Foreseeing from small pieces where a 2-RDM bound needs help: one N–H σ bond and three Si–H σ bonds of silylamine with its Si–H7 bond stretched to 2.60 Å

Silylamine (H₅NSi, SMILES N[SiH3]), with its Si–H7 bond stretched from 1.46 to 2.60 Å. Bond lengths in Å: N–H3 1.01; Si–H5 1.46; Si–H6 1.47. We keep 8 electrons in 8 localized RHF/cc-pVDZ orbitals, and freeze the other 18. Filled in the mean field: 1 = σ(N–H3), 2 = σ(Si–H6), 3 = σ(Si–H5), 4 = σ(Si–H7). Empty: 5 = σ*(Si–H7), 6 = σ*(Si–H6), 7 = σ*(Si–H5), 8 = σ*(N–H3).

H = Σ h_pq E_pq + ½ Σ (pq|rs)(E_pq E_rs − δ_qr E_ps), where E_pq = a_p†a_q + b_p†b_q, and a and b annihilate up and down electrons. Our bounds are for this finite model, defined by these rounded integrals, with h_pq = h_qp, (pq|rs) = (qp|rs) = (rs|pq) and all others zero. Repulsion integrals under 12 were replaced by their mean field. All energies are in millihartree.
h11 = −2702, h22 = −2552, h33 = −2575, h44 = −1935, h55 = −1958, h66 = −1935, h77 = −1949, h88 = −1672, h12 = 1, h13 = −14, h14 = 2, h15 = −27, h17 = 15, h18 = −144, h23 = −79, h24 = −37, h25 = −6, h26 = −101, h27 = −77, h34 = −33, h35 = −16, h36 = −61, h37 = −95, h45 = −256, h46 = −53, h47 = −55, h48 = 15, h56 = −6, h57 = −9, h58 = 34, h67 = −71, h68 = 3, h78 = −9
(11|11) = 755, (11|22) = 196, (11|33) = 211, (11|44) = 158, (11|55) = 210, (11|66) = 229, (11|77) = 232, (11|88) = 673, (22|22) = 591, (22|33) = 273, (22|44) = 217, (22|55) = 265, (22|66) = 490, (22|77) = 291, (22|88) = 187, (33|33) = 596, (33|44) = 211, (33|55) = 265, (33|66) = 289, (33|77) = 496, (33|88) = 201, (44|44) = 416, (44|55) = 370, (44|66) = 230, (44|77) = 227, (44|88) = 153, (55|55) = 376, (55|66) = 276, (55|77) = 278, (55|88) = 202, (66|66) = 454, (66|77) = 302, (66|88) = 217, (77|77) = 462, (77|88) = 220, (88|88) = 665
(18|18) = 164, (25|25) = 15, (26|26) = 111, (27|27) = 16, (35|35) = 15, (36|36) = 15, (37|37) = 112, (45|45) = 118, (46|46) = 14, (56|56) = 20, (57|57) = 20, (67|67) = 20
(11|14) = 12, (11|15) = 55, (11|17) = −15, (11|18) = 48, (11|26) = 21, (11|37) = 19, (11|45) = 38, (11|48) = −14, (11|56) = −19, (11|58) = 27, (22|18) = 15, (22|25) = −15, (22|26) = −73, (22|35) = −13, (22|36) = 37, (22|37) = 40, (22|45) = 61, (22|46) = 41, (22|57) = −29, (22|67) = 21, (33|18) = 14, (33|25) = −13, (33|26) = 39, (33|27) = 38, (33|36) = −13, (33|37) = −76, (33|45) = 62, (33|47) = 34, (33|56) = −30, (33|67) = 28, (44|15) = −14, (44|18) = 19, (44|25) = 24, (44|26) = 26, (44|35) = 21, (44|37) = 26, (44|45) = −65, (44|46) = −14, (44|48) = 12, (44|56) = 29, (44|57) = 18, (44|58) = −12, (44|67) = −13, (55|15) = −13, (55|18) = 29, (55|25) = 15, (55|26) = 36, (55|35) = 14, (55|37) = 36, (55|45) = −19, (55|56) = 15, (66|18) = 28, (66|26) = −57, (66|36) = 25, (66|37) = 38, (66|45) = 61, (66|46) = 32, (66|57) = −18, (77|18) = 25, (77|26) = 39, (77|27) = 25, (77|37) = −58, (77|45) = 64, (77|47) = 26, (77|56) = −20, (77|67) = 15, (88|15) = 48, (88|17) = −12, (88|26) = 19, (88|37) = 17, (88|45) = 35, (88|48) = −14, (88|56) = −17, (88|58) = 24
(18|58) = 20, (24|26) = 16, (25|56) = 13, (26|45) = 13, (27|67) = 12, (34|37) = 13, (35|57) = 13, (36|37) = 14, (37|45) = 13, (45|46) = 22, (45|47) = 13, (45|56) = −13

We want to raise a lower bound on the energy E of the lowest singlet. In a large molecule, trying every condition would be too slow. Can small pieces of it, as in the method of increments, tell us which to add? The variational 2-RDM (two-electron reduced density matrix) lower bound, or bootstrap, is a semidefinite program. Its unknowns are the one- and two-body moments (expectation values), and it minimizes ⟨H⟩ under conditions that the true state meets. The moments that it finds, the minimizer, need not be those of any state. They can be taken real, and averaged over spin rotations. We start with the sum rules ⟨N⟩ = 8, ⟨E_pq N⟩ = 8⟨E_pq⟩ and ⟨S²⟩ = 0, and with ⟨O†O⟩ ≥ 0 for every O that removes two electrons (the P condition), adds two (Q) or moves one (G). At each step we try several further conditions, and keep the cheapest that gains at least half as much as the best.

For orbital 1, say, n1 = E11, m1 = 2 − n1, S1 is its spin, and z1, s1 and d1 project on zero, single and double occupation. A configuration lists the number of electrons in each orbital. The upper bound comes from a truncated configuration-interaction (CI) trial state, here CI with at most two singly occupied orbitals, at −12177.396. Its main configurations, with their weights rounded down, are 22220000 89.2%, 22202000 7.0%, 02220002 0.67%, 20220200 0.67%, 22020020 0.66%, 22201100 0.57%. We build several such states with the help of full CI, which is affordable here, and pick one with a small error. Full CI also guides the search, by showing how much is left to gain. Numbers are computed in floating point unless they are called proved. Proved bounds are rounded outwards. Unproved energies and gains can be off by 1 in their last digit, as we round them so that they add up. Working uses the printed numbers, an expectation value given without working uses the unrounded moments, and a 0 may be a small number rounded.

We group each empty orbital with the filled one with which it has the largest exchange integral (pq|pq), which gives {1,8}, {2,6}, {3,7} and {4,5}. A piece is a few of these groups, with the other orbitals frozen at their mean-field occupations. P, Q and G are exact for two electrons or two holes, so the error starts with pairs of groups. We compare them with the lowest singlet of each such piece that has two to four empty orbitals.
piece | filled orbitals | largest integral that excites both | gap
{1,2,6,8} | σ(N–H3) and σ(Si–H6) | none | 0.078
{1,3,7,8} | σ(N–H3) and σ(Si–H5) | none | 0.046
{1,4,5,8} | σ(N–H3) and σ(Si–H7) | none | 0.104
{2,3,6,7} | σ(Si–H6) and σ(Si–H5) | none | 0.163
{2,4,5,6} | σ(Si–H6) and σ(Si–H7) | (26|45) = 13 | 0.369
{3,4,5,7} | σ(Si–H5) and σ(Si–H7) | (37|45) = 13 | 0.461
If these errors simply added, the whole bound's would be 1.221.

Step 1. P, Q and G give −12181.102, which leaves a gap of 3.706. We show a few of the moments, rounded, in units of 10⁻⁴. We mostly pick ones that differ a lot from the trial state's, or that a test below depends on.
moment | meaning | trial state | minimizer
m1m2 | holes in σ(N–H3) times holes in σ(Si–H6) | 3 | 222
m1m3 | holes in σ(N–H3) times holes in σ(Si–H5) | 3 | 189
m1n6 | holes in σ(N–H3) times electrons in σ*(Si–H6) | 3 | 230
n6n8 | electrons in σ*(Si–H6) times electrons in σ*(N–H3) | 4 | 223
E62² | a pair from σ(Si–H6) to σ*(Si–H6) | −1708 | −1812
E83n5 | an electron from σ(Si–H5) to σ*(N–H3), times electrons in σ*(Si–H7) | 6 | 207
E73E54 | electrons from σ(Si–H5) to σ*(Si–H5) and from σ(Si–H7) to σ*(Si–H7) | 0 | −504
Against the trial state, the minimizer changes the terms of H that move no electrons by +6.91. Among the others, it saves most on moving two electrons from σ(Si–H5) and σ(Si–H7) to σ*(Si–H7) and σ*(Si–H5) (−1.31), then a pair from σ(Si–H6) to σ*(Si–H6) (−1.15), then two electrons from σ(Si–H6) and σ(Si–H7) to σ*(Si–H7) and σ*(Si–H6) (−1.13).
With K = n5 + n6 + n7 + n8 electrons excited, ⟨K(K − 1)⟩/⟨K⟩ would be 1 for double excitations alone. It is 1.06 in the trial state and 1.90 in the minimizer, whose excitations come in larger bunches.

To find the numbered tests, we scan thousands of simple inequalities at the minimizer, and pick a few that it breaks, favouring short ones with a large estimated gain.

Erdahl's T2 condition is ⟨O†O + OO†⟩ ≥ 0 for any sum O of products of a creator followed by two annihilators. The three-body terms cancel.
(1) This tests the amplitude for moving an electron from σ(Si–H5) to σ*(N–H3) with the T2 operators u = E38a1, v = E21a8 and w = n5a1, writing (u,v) for ⟨u†v + vu†⟩.
(u,u) = ⟨m1 − ½ m1m3 − ½ m1n8 + ½ m3n8 − 2 S3·S8⟩ = 158 − ½(189) − ½(313) + ½(183) − 2(0) = −1.5, which is already impossible
(v,v) = ⟨m1 − ½ m1m2 − ½ m1n8 + ½ m2n8 − 2 S1·S2⟩ = 158 − ½(222) − ½(313) + ½(214) − 2(0) = −2.5, which is already impossible
(w,w) = ⟨n5 + 2 d5⟩ = 1653 + 2(758) = 3169
(u,v) = ⟨−½ E31E12 − ½ E82E38⟩ = −½(13) − ½(−12) = −0.5
(u,w) = ⟨E83n5⟩ = 207
(v,w) = ⟨−½ E82n5⟩ = −½(176) = −88
For O = 19u − 8v − w, (O,O) = 361(−1.5) + 64(−2.5) + 3169 − 304(−0.5) − 38(207) + 16(−88) = −6654.5, which is impossible. The trial state gives 3262.

T1 is like T2, but for products of three annihilators. Braces limit O to some orbitals. Doublet or quartet limits O to that spin. We can ask that a few orbitals have a positive reduced density matrix, with only the electron numbers and spins that the other orbitals can complete. Its higher moments are new unknowns, shared with any other condition on those orbitals.
A condition's cost is its number of Lagrange multipliers: one for an equation or inequality, and r(r + 1)/2 for each spin block with r rows, which makes 6304 for P, Q and G. Its gain is the rise in the bound when we add it and solve again. Its gain in its piece is defined in the same way, for the piece made of its own orbitals, with the conditions kept so far that lie there.
condition | cost | gain in its piece | gain
T1 on {1,2,6,8} | 220 | 0.041 | 0.014
T1 on {2,3,6,7} | 220 | 0.162 | 0.157
quartet T2 on {1,3,7,8} | 300 | 0.024 | 0.011
density matrix of {1,4,5,8} | 945 | 0.104 | 0.266
density matrix of {2,4,5,6} | 945 | 0.369 | 0.622
density matrix of {3,4,5,7} | 945 | 0.461 | 0.581
We keep the density matrix of {2,4,5,6}, and the gap falls to 3.084.

Step 2.
moment | meaning | trial state | minimizer
m1n5 | holes in σ(N–H3) times electrons in σ*(Si–H7) | 26 | 202
m1n6 | holes in σ(N–H3) times electrons in σ*(Si–H6) | 3 | 228
m1n8 | holes in σ(N–H3) times electrons in σ*(N–H3) | 303 | 312
n6n8 | electrons in σ*(Si–H6) times electrons in σ*(N–H3) | 4 | 223
E73E54 | electrons from σ(Si–H5) to σ*(Si–H5) and from σ(Si–H7) to σ*(Si–H7) | 0 | −483
⟨K(K − 1)⟩/⟨K⟩ is 1.85, against 1.06 in the trial state.

The negative eigenvalues of the whole T1 matrix, over spin orbitals, add up to −3168 in those units, with most weight on products of the orbitals 156 (5%), 347 (4%), 457 (4%) and 236 (4%). Those of T2 add up to −14080, led by 8†16 (2%), 2†16 (2%), 6†28 (2%) and 5†47 (2%).

(2) An odd number of electrons in σ(N–H3), σ*(Si–H7) and σ*(N–H3) leaves a net spin. With Y = m1 − n5 − n8 + 1 and T = S1 + S5 + S8, Y + 2Tz is odd, so its square is at least 1, and averaging over rotations gives 3Y² + 4T² ≥ 3.
⟨Y²⟩ = ⟨1 + 3 m1 − n5 − n8 + 2 z1 + 2 d5 + 2 d8 − 2 m1n5 − 2 m1n8 + 2 n5n8⟩ = 10000 + 3(158) − 1645 − 172 + 2(78) + 2(754) + 2(78) − 2(202) − 2(312) + 2(196) = 9841
⟨T²⟩ = ⟨¾ s1 + ¾ s5 + ¾ s8 + 2 S1·S5 + 2 S1·S8 + 2 S5·S8⟩ = ¾(2) + ¾(137) + ¾(15) + 2(−2) + 2(−1) + 2(−8) = 93.5
⟨3Y² + 4T² − 3⟩ = 3(9841) + 4(93.5) − 30000 = −103, which is impossible. The trial state gives 0.4.

T2′ extends T2 by letting each of its two squares add its own single annihilators, on any of the same orbitals, to O.
condition | cost | gain in its piece | gain
T1 on {2,3,6,7} | 220 | 0.162 | 0.135
T1 on {3,4,5,7} | 220 | 0.456 | 0.361
quartet T2 on {1,3,7,8} | 300 | 0.024 | 0.008
density matrix of {1,4,5,8} | 945 | 0.104 | 0.246
density matrix of {3,4,5,7} | 945 | 0.461 | 0.632
T1 on {1,3,4,5,7,8} | 2695 | 0.704 | 0.559
T2′ on {1,2,6,8} | 2928 | 0.078 | 0.056
We keep T1 on {3,4,5,7}, and the gap falls to 2.723.

Step 3.
moment | meaning | trial state | minimizer
m1m4 | holes in σ(N–H3) times holes in σ(Si–H7) | 27 | 218
m1n6 | holes in σ(N–H3) times electrons in σ*(Si–H6) | 3 | 216
n6n8 | electrons in σ*(Si–H6) times electrons in σ*(N–H3) | 4 | 212
E62² | a pair from σ(Si–H6) to σ*(Si–H6) | −1708 | −1783
E73E54 | electrons from σ(Si–H5) to σ*(Si–H5) and from σ(Si–H7) to σ*(Si–H7) | 0 | −399
⟨K(K − 1)⟩/⟨K⟩ is 1.81, against 1.06 in the trial state.

(3) This tests the amplitude for moving an electron from σ*(Si–H7) to σ*(Si–H6) with the T2 operators u = E41a6, v = E41a7 and w = E41a5.
(u,u) = ⟨m1 − ½ m1m4 − ½ m1n6 + ½ m4n6 − 2 S1·S4⟩ = 46
(v,v) = ⟨m1 − ½ m1m4 − ½ m1n7 + ½ m4n7 − 2 S1·S4⟩ = 51
(w,w) = ⟨m1 − ½ m1m4 − ½ m1n5 + ½ m4n5 − 2 S1·S4⟩ = 1548
(u,v) = ⟨−½ E76m1 + ½ E76m4⟩ = 12
(u,w) = ⟨−½ E65m1 + ½ E65m4⟩ = 347
(v,w) = ⟨−½ E75m1 + ½ E75m4⟩ = 208
For O = 4u + 2v − w, (O,O) = 16(46) + 4(51) + 1548 + 16(12) − 8(347) − 4(208) = −928, which is impossible. The trial state gives 3219.

From here on, if no candidate gains much, we also try T2′ on one or two pieces of three groups, which we pick by an estimate on the whole molecule.
condition | cost | gain in its piece | gain
T1 on {1,2,6,8} | 220 | 0.041 | 0.011
T1 on {1,3,7,8} | 220 | 0.024 | 0.008
T1 on {2,3,6,7} | 220 | 0.162 | 0.108
T1 on {2,4,5,6} | 220 | 0.000 | 0.000
quartet T2 on {1,4,5,8} | 300 | 0.089 | 0.126
density matrix of {3,4,5,7} | 945 | 0.005 | 0.271
T1 on {1,2,4,5,6,8} | 2695 | 0.200 | 0.195
T1 on {2,3,4,5,6,7} | 2695 | 1.301 | 1.275
We keep T1 on {2,3,4,5,6,7}, and the gap falls to 1.448.

Step 4.
moment | meaning | trial state | minimizer
m1m2 | holes in σ(N–H3) times holes in σ(Si–H6) | 3 | 204
m1m4 | holes in σ(N–H3) times holes in σ(Si–H7) | 27 | 228
m2n8 | holes in σ(Si–H6) times electrons in σ*(N–H3) | 3 | 202
E62E54 | electrons from σ(Si–H6) to σ*(Si–H6) and from σ(Si–H7) to σ*(Si–H7) | 0 | −284
E73E54 | electrons from σ(Si–H5) to σ*(Si–H5) and from σ(Si–H7) to σ*(Si–H7) | 0 | −326
Against the trial state, the minimizer changes the terms of H that move no electrons by +2.59. Among the others, it saves most on moving two electrons from σ(Si–H5) and σ(Si–H7) to σ*(Si–H7) and σ*(Si–H5) (−0.85), then two electrons from σ(Si–H6) and σ(Si–H7) to σ*(Si–H7) and σ*(Si–H6) (−0.74), then a pair from σ(N–H3) to σ*(N–H3) (−0.29).
⟨K(K − 1)⟩/⟨K⟩ is 1.60, against 1.06 in the trial state.

The negative eigenvalues of T1 add up to −1996, led by 248 (10%), 156 (10%), 167 (5%) and 157 (4%). Those of T2 add up to −9088, led by 8†16 (3%), 4†15 (3%), 5†48 (3%) and 4†16 (2%).

(4) An odd number of electrons in σ(N–H3), σ(Si–H6), σ(Si–H5) and σ(Si–H7) leaves a net spin. With Y = m1 − m2 − m3 − m4 + 1 and T = S1 + S2 + S3 + S4, Y + 2Tz is odd, so 3Y² + 4T² ≥ 3.
⟨Y²⟩ = ⟨1 + 3 m1 − m2 − m3 − m4 + 2 z1 + 2 z2 + 2 z3 + 2 z4 − 2 m1m2 − 2 m1m3 − 2 m1m4 + 2 m2m3 + 2 m2m4 + 2 m3m4⟩ = 10000 + 3(158) − 172 − 175 − 1706 + 2(78) + 2(80) + 2(82) + 2(828) − 2(204) − 2(140) − 2(228) + 2(28) + 2(41) + 2(60) = 9671
⟨T²⟩ = ⟨¾ s1 + ¾ s2 + ¾ s3 + ¾ s4 + 2 S1·S2 + 2 S1·S3 + 2 S1·S4 + 2 S2·S3 + 2 S2·S4 + 2 S3·S4⟩ = ¾(3) + ¾(12) + ¾(11) + ¾(50) + 2(0) + 2(0) + 2(−1) + 2(−2) + 2(−4) + 2(−4) = 35
⟨3Y² + 4T² − 3⟩ = 3(9671) + 4(35) − 30000 = −847, which is impossible. The trial state gives 1955.

condition | cost | gain in its piece | gain
quartet T2 on {2,4,5,6} | 300 | 0.000 | 0.000
density matrix of {1,2,6,8} | 945 | 0.078 | 0.058
density matrix of {1,3,7,8} | 945 | 0.046 | 0.022
density matrix of {2,3,6,7} | 945 | 0.163 | 0.026
density matrix of {3,4,5,7} | 945 | 0.005 | 0.015
T1 on {1,2,3,6,7,8} | 2695 | 0.226 | 0.017
T2′ on {1,4,5,8} | 2928 | 0.104 | 0.247
T2′ on {3,4,5,7} | 2928 | 0.005 | 0.001
quartet T2 on {1,2,4,5,6,8} | 4095 | 0.198 | 0.220
quartet T2 on {2,3,4,5,6,7} | 4095 | 0.068 | 0.091
The last addition has cut the gain of the density matrix of {3,4,5,7} from 0.271 to 0.015. We keep T2′ on {1,4,5,8}, and the gap falls to 1.201.

Step 5.
moment | meaning | trial state | minimizer
m1m2 | holes in σ(N–H3) times holes in σ(Si–H6) | 3 | 242
m2n8 | holes in σ(Si–H6) times electrons in σ*(N–H3) | 3 | 241
E62² | a pair from σ(Si–H6) to σ*(Si–H6) | −1708 | −1723
E62E54 | electrons from σ(Si–H6) to σ*(Si–H6) and from σ(Si–H7) to σ*(Si–H7) | 0 | −268
E73E54 | electrons from σ(Si–H5) to σ*(Si–H5) and from σ(Si–H7) to σ*(Si–H7) | 0 | −311
⟨K(K − 1)⟩/⟨K⟩ is 1.44, against 1.06 in the trial state.

(5) This tests the amplitude for moving a pair from σ(Si–H6) to σ*(Si–H6) with the T2 operators u = E12a2 and v = E16a6.
(u,u) = ⟨½ m1 + z2 − ½ m1m2⟩ = ½(156) + 79 − ½(242) = 36
(v,v) = ⟨1 − ½ m1 − n6 + d6 + ½ m1n6⟩ = 10000 − ½(156) − 232 + 80 + ½(237) = 9888.5
(u,v) = ⟨½ E62²⟩ = ½(−1723) = −861.5
For O = 11u + v, (O,O) = 121(36) + 9888.5 + 22(−861.5) = −4708.5, which is impossible. The trial state gives 9386.

condition | cost | gain in its piece | gain
quartet T2 on {2,3,6,7} | 300 | 0.162 | 0.000
T2′ on {1,2,6,8} | 2928 | 0.078 | 0.048
T2′ on {1,3,7,8} | 2928 | 0.046 | 0.014
T2′ on {2,4,5,6} | 2928 | 0.000 | 0.000
quartet T2 on {1,2,3,6,7,8} | 4095 | 0.227 | 0.023
quartet T2 on {1,2,4,5,6,8} | 4095 | 0.060 | 0.031
quartet T2 on {1,3,4,5,7,8} | 4095 | 0.086 | 0.028
quartet T2 on {2,3,4,5,6,7} | 4095 | 0.068 | 0.099
T2′ on {1,2,4,5,6,8} | 30201 | 0.139 | 0.103
T2′ on {2,3,4,5,6,7} | 30201 | 0.311 | 0.389
We keep T2′ on {2,3,4,5,6,7}, and the gap falls to 0.812.

At two of the five steps, a condition with the largest gain in its piece also gained most in the whole. These five additions cost 36989. Leaving out each addition in turn would lose 0.000, 0.000, 0.000, 0.227 and 0.389. So T1 on {2,3,4,5,6,7}, for one, could now be dropped. For comparison, P, Q and G would leave 1.063 with all of T1 at a cost of 15792, or 0.553 with all of T2′ at a cost of 164856.

For the conditions that we kept, the Lagrange multipliers write H as a constant plus terms with nonnegative expectation values (a sum-of-squares certificate, too long to print). Rounding them and the trial state, checking in exact arithmetic and rounding the result outwards proves −12178.208 ≤ E ≤ −12177.395.
Evaluating the certificate in the trial state shows where the remaining gap is, rounded so as to add up: 0.006 in P, 0.023 in Q, 0.221 in G, 0.005 in T1 on {2,3,4,5,6,7}, 0.048 in T2′ on {1,4,5,8} and 0.509 in T2′ on {2,3,4,5,6,7}. The other conditions have under 0.001 each. Full CI gives −12177.920, so 0.524 of the gap is the trial state's own error.